Rabi-coupled bosons on the rock-salt lattice at filling 1

Each site of the infinite rock-salt lattice (simple cubic, with A and B sites alternating) holds any number of bosons a and b, with n = n_a + n_b. An A site (1/2 of all) has 6 neighbours, and a B site has 6 neighbours.
H = −Σ_⟨ij⟩ K_ij + Σ u_i, with K_ij = a_i†a_j + b_i†b_j + h.c. and u = 20n_a(n_a − 1) + 20n_b(n_b − 1) + 20n_a n_b − 2(a†b + b†a), to which B sites add 8n.
Bound e, the lowest energy per site at mean density ⟨n⟩ = 1.

Bounds and percentage ranges are rounded outwards (lower ends down, upper ends up). Gaps and other percentages come from the printed numbers.

Anderson's bound writes H as a sum of overlapping cluster Hamiltonians h, each at least its lowest level. A chemical potential handles the density: replacing u by v = u − 4.3n shifts e by −4.3. Each h conserves N = Σ n, so small N can be diagonalized (levels at or near the minimum are rounded down, to certified floors). For the tail of large N, h is bounded by a sum of one-site floors, since ±K_ij ≤ n_i + n_j, and minimizing over the composition, with a†b + b†a ≤ n, gives u ≥ 15n² − 22n before the shift on B.
A bond, from A to B, has h = −K₁₂ + (1/6)v₁ + (1/6)v₂. For N = 0…3 the lowest levels are 0, −1.5852, −1.5853, 0.699. For whole n the floor is 2.5n² − (323/60)n ≥ 5n − 323/30 on A and 2.5n² − 4.05n ≥ 5n − 8.1 on B, so h ≥ 5N − 283/15, which is at least 1.1333 from N = 4 on. So e ≥ 4.3 + 3 × (−1.5853) ≥ −0.456.

Trial states bound e from above. The best Gutzwiller product of one-site states that was found has probabilities P(0), P(1), … ≈ 0.039, 0.828, 0.131, 0.002, <0.001, … with |⟨a⟩| = 0.45 and |⟨b⟩| = 0.45 on A, and 0.144, 0.808, 0.048, <0.001, … with |⟨a⟩| = 0.44 and |⟨b⟩| = 0.44 on B. From its unrounded amplitudes, on-site energy 3.9044 and hopping −2.3618 give e ≤ 1.543. Products of clusters of 2 sites, holding 1/6 of the bonds, give 1.512. Those of 3 sites, holding 2/9 of the bonds, give 1.501.

In the table, a cluster's bonds first have equal weights within a class, each with its share of its ends. Then each u, n and bond gets its own weight. The chemical potential is optimized for every entry. Sectors up to the listed N are certified one by one, on symmetric states, which hold the lowest level by Perron–Frobenius. Gaps from the reweighted bounds to 1.501 are relative to T = 2.36, the size of the hopping energy in the cluster product.
clusters | sites | N ≤ | states in the largest sector | e ≥ (equal) | e ≥ (reweighted) | gap | seconds
bonds | 2 | 18 | 1330 | −0.456 | −0.456 | 83% | 0.2
pairs of adjacent bonds | 3, 3 | 7 | 416 | 0.144 | 0.284 | 52% | 0.3
4-rings | 4 | 8 | 1859 | 0.443 | 0.443 | 45% | 0.2

At the optimum the 4-site cluster has N = 4. Thus 0.443 ≤ e ≤ 1.501, and the Gutzwiller bound is too high by 1.7% to 47% of T.

With the hopping scaled by s, using reweighted 4-rings:
s | e ≥ | Gutzwiller e ≤
1/4 | 1.907 | 2.000
1/2 | 1.622 | 2.000
3/4 | 1.133 | 1.965
5/4 | −0.419 | 0.841
3/2 | −1.412 | −0.025
2 | −3.661 | −2.055
As e is concave in s, the true hopping energy at s = 1 is at least (−3.661 − 1.501)/1 = −5.162 and at most (1.501 − 1.907)/0.75 < −0.541.